Handy–Bessis bounds for the well x⁶ + 0.25x⁴ − 5x

A particle on the whole line has H = p² + V, with V = x⁶ + 0.25x⁴ − 5x and ħ = 2m = 1. Bound the lowest level, E₀.

Bounds, including derived ones, are rounded outwards (lower ones down, upper ones up). Widths come from the printed numbers.

The lowest state has no node, so μₜ = ∫xᵗψ dx are the moments of a positive measure. For a test function h, (H − E)h = R with
  R = −h″ + (x⁶ + 0.25x⁴ − 5x − E)h.
At E = E₀, ∫Rψ dx = 0. Taking h = xᵗ gives
  μₜ₊₆ + 0.25μₜ₊₄ − 5μₜ₊₁ − Eμₜ − t(t − 1)μₜ₋₂ = 0
With μ₀ = 1, in terms of E, μ₁, μ₂, μ₃, μ₄ and μ₅,
  μ₆ = E + 5μ₁ − 0.25μ₄
  μ₇ = Eμ₁ + 5μ₂ − 0.25μ₅
  μ₈ = (32 − 4E − 20μ₁ + 16Eμ₂ + 80μ₃ + μ₄)/16
  μ₉ = (96μ₁ − 4Eμ₁ − 20μ₂ + 16Eμ₃ + 80μ₄ + μ₅)/16

Their Hankel matrix must be positive. For instance,
  μ₄μ₆ − μ₅² = Eμ₄ + 5μ₁μ₄ − 0.25μ₄² − μ₅² ≥ 0
Where that fails, some h has R > 0, which the integral above forbids at E₀. At E = −2.3,
  h = x⁴ − 3x³ + x² + 0.8x + 2.8
  h″ = 12x² − 18x + 2
  R = x¹⁰ − 3x⁹ + 1.25x⁸ + 0.05x⁷ + 3.05x⁶ − 4.8x⁵ + 18x⁴ − 11.9x³ − 13.7x² + 5.84x + 4.44
R is positive, with minimum 0.18 at x ≈ 0.958. As h > 0 too, the local energy E + R/h exceeds E, and E₀ > −2.3 (Barta).
At E = 2,
  h = x⁶ − 3x⁵ − 5x⁴ + 15x³ + 16x² − 22x − 19
  h″ = 30x⁴ − 60x³ − 60x² + 90x + 32
  R = x¹² − 3x¹¹ − 4.75x¹⁰ + 14.25x⁹ + 14.75x⁸ − 23.25x⁷ − 2x⁶ + 25.5x⁵ − 99.75x⁴ − 50x³ + 138x² + 49x + 6
R is positive, with minimum 1.8 at x ≈ −0.169. Here h changes sign at x ≈ −0.779 and 1.57. Kept only where h < 0, so that hR < 0, the test function is a trial state of energy below E, so E₀ < 2.
The table has the best bounds found as more moments are used, each with an exactly checked h. Diagonalization guides the search for E. The interval's width is relative to the first excitation energy, E₁ − E₀ ≈ 4.98.

moments up to | matrix size | E₀ | width | seconds
x⁶ | 4 | ≥ −3.9 | — | 0.02
x⁸ | 5 | ≥ −3.9 | — | 0.02
x¹⁰ | 6 | ≥ −2.2 | — | 0.02
x¹² | 7 | [−1.3, 1.4] | 0.54 | 0.03
x¹⁴ | 8 | [−1.3, −0.36] | 0.19 | 0.03
x¹⁶ | 9 | [−0.79, −0.39] | 0.080 | 0.04
x²⁰ | 11 | [−0.677, −0.613] | 0.013 | 0.07
x²⁴ | 13 | [−0.6332, −0.623] | 0.0020 | 0.1
x²⁸ | 15 | [−0.6306, −0.6291] | 3.0×10⁻⁴ | 0.2
x³² | 17 | [−0.63010, −0.62989] | 4.2×10⁻⁵ | 0.2
x⁴⁰ | 21 | [−0.6299450, −0.6299411] | 7.8×10⁻⁷ | 0.5

Any positive factor may multiply both the measure and the test function, which changes the recursion. With moments up to x¹⁶, and factors scaled to the diagonalized state's size:

factor | E₀ | width
exp(−0.2x²) | [−0.81, −0.52] | 0.058
exp(−0.4x²) | [−0.79, −0.57] | 0.044
exp(−x²) | [−0.664, −0.53] | 0.027
exp(−0.08x⁴) | [−0.676, −0.606] | 0.014
exp(−0.2x⁴) | [−0.644, −0.618] | 0.0052
exp(−0.5x⁴) | ≤ −0.597 | —

With the factor exp(−0.2x⁴),
  R = −h″ + 1.6x³h′ + (0.36x⁶ + 0.25x⁴ + 2.4x² − 5x − E)h
  0.36μₜ₊₆ + 0.25μₜ₊₄ + 0.8(2t + 3)μₜ₊₂ − 5μₜ₊₁ − Eμₜ − t(t − 1)μₜ₋₂ = 0
At E = −0.68,
  h = x⁸ − 7x⁷ + 10x⁶ + 30x⁵ − 47x⁴ − 110x³ + 48x² + 225x + 161
  h′ = 8x⁷ − 49x⁶ + 60x⁵ + 150x⁴ − 188x³ − 330x² + 96x + 225
  h″ = 56x⁶ − 294x⁵ + 300x⁴ + 600x³ − 564x² − 660x + 96
  R = 0.36x¹⁴ − 2.52x¹³ + 3.85x¹² + 9.05x¹¹ + 0.78x¹⁰ − 132.3x⁹ + 161.21x⁸ + 310.74x⁷ − 542.84x⁶ − 186.35x⁵ + 527.09x⁴ − 14.8x³ − 141.96x² + 8x + 13.48
R is positive, with minimum 1.3 at x ≈ −0.390. Also h > 0, so E₀ > −0.68.
At E = −0.57,
  h = x⁸ + 3x⁷ − 10x⁶ − 30x⁵ + 50x⁴ + 120x³ − 48x² − 250x − 161.3
  h′ = 8x⁷ + 21x⁶ − 60x⁵ − 150x⁴ + 200x³ + 360x² − 96x − 250
  h″ = 56x⁶ + 126x⁵ − 300x⁴ − 600x³ + 600x² + 720x − 96
  R = 0.36x¹⁴ + 1.08x¹³ − 3.35x¹² − 10.05x¹¹ + 30.7x¹⁰ + 71.5x⁹ − 139.21x⁸ − 320.29x⁷ + 458.232x⁶ + 408.4x⁵ − 580.625x⁴ − 91.6x³ + 235.52x² − 56x + 4.059
R is positive, with minimum 0.38 at x ≈ 0.143. Here h changes sign at x ≈ −1.15 and 2.07, so E₀ < −0.57.

moments up to | E₀ with this factor | width | seconds
x⁶ | ≥ −2.3 | — | 0.03
x⁸ | [−2.1, 5.3] | 1.5 | 0.04
x¹⁰ | [−1.09, 0.2] | 0.26 | 0.05
x¹² | [−0.76, −0.46] | 0.060 | 0.06
x¹⁴ | [−0.664, −0.587] | 0.015 | 0.06
x¹⁶ | [−0.644, −0.618] | 0.0052 | 0.07
x²⁰ | [−0.6311, −0.6289] | 4.4×10⁻⁴ | 0.08
x²⁴ | [−0.63003, −0.62986] | 3.4×10⁻⁵ | 0.1
x²⁸ | [−0.629950, −0.629936] | 2.8×10⁻⁶ | 0.2
x³² | [−0.62994369, −0.6299426] | 2.2×10⁻⁷ | 0.2

Perturbation theory about the oscillator 4x², whose lowest state is exp(−x²), multiplies that state by 1 + h₁ + h₂ + …, with
  h₁ = (240x + 69x² − 18x⁴ − 8x⁶)/192
  h₂ = (374400x + 1234125x² + 470400x³ + 86490x⁴ − 218880x⁵ − 27840x⁶ − 76800x⁷ − 480x⁸ + 8064x¹⁰ + 1280x¹²)/1474560
Its partial sums, of the terms as rounded, compare with the best bounds on E₀ as follows.

order | energy term | sum | (sum − nearer bound)/(E₁ − E₀)
0 and 1 | 41/32 ≈ 1.281 | 1.281 | 0.38
2 | ≈ −1.674 | −0.393 | 0.048
3 | ≈ −0.107 | −0.500 | 0.026
4 | ≈ −2.392 | −2.892 | −0.45
5 | ≈ 19.431 | 16.539 | 3.4
6 | ≈ −241.432 | −224.893 | −45

Let E* be the lowest level for V = x⁶ + 0.25x⁴ − 2.5x. With test functions exp(−0.2x⁴) h,
  R = −h″ + 1.6x³h′ + (0.36x⁶ + 0.25x⁴ + 2.4x² − 2.5x − E)h
  0.36μₜ₊₆ + 0.25μₜ₊₄ + 0.8(2t + 3)μₜ₊₂ − 2.5μₜ₊₁ − Eμₜ − t(t − 1)μₜ₋₂ = 0
  μ₆ = (100E + 250μ₁ − 240μ₂ − 25μ₄)/36
  μ₇ = (100Eμ₁ + 250μ₂ − 400μ₃ − 25μ₅)/36
  μ₈ = (7200 − 2500E − 6250μ₁ + 6000μ₂ + 3600Eμ₂ + 9000μ₃ − 19535μ₄)/1296
At E = 0.4,
  h = x⁶ + 10x⁵ + 60x⁴ − 200x³ − 200x² + 370x + 640
  h′ = 6x⁵ + 50x⁴ + 240x³ − 600x² − 400x + 370
  h″ = 30x⁴ + 200x³ + 720x² − 1200x − 400
  R = 0.36x¹² + 3.6x¹¹ + 21.85x¹⁰ − 69.5x⁹ − 45x⁸ + 184.7x⁷ + 683x⁶ − 1501.5x⁵ − 514x⁴ + 1860x³ − 29x² − 548x + 144
R is positive, with minimum 13 at x ≈ 0.379. Also h > 0, so E* > 0.4.
At E = 0.85,
  h = x⁶ − 3x⁵ − 3x⁴ + 13x³ + 10x² − 23x − 24
  h′ = 6x⁵ − 15x⁴ − 12x³ + 39x² + 20x − 23
  h″ = 30x⁴ − 60x³ − 36x² + 78x + 20
  R = 0.36x¹² − 1.08x¹¹ − 0.83x¹⁰ + 3.93x⁹ + 14.85x⁸ − 38.73x⁷ − 25.89x⁶ + 97.9x⁵ − 9.95x⁴ − 68.05x³ + 27.4x² + 1.55x + 0.4
R is positive, with minimum 0.26 at x ≈ 0.769. Here h changes sign at x ≈ −1.21 and 2.18, so E* < 0.85.
Moments up to x³² put E* in [0.6824541, 0.68245565], and E* − E₀ in [1.31239670, 1.31239934].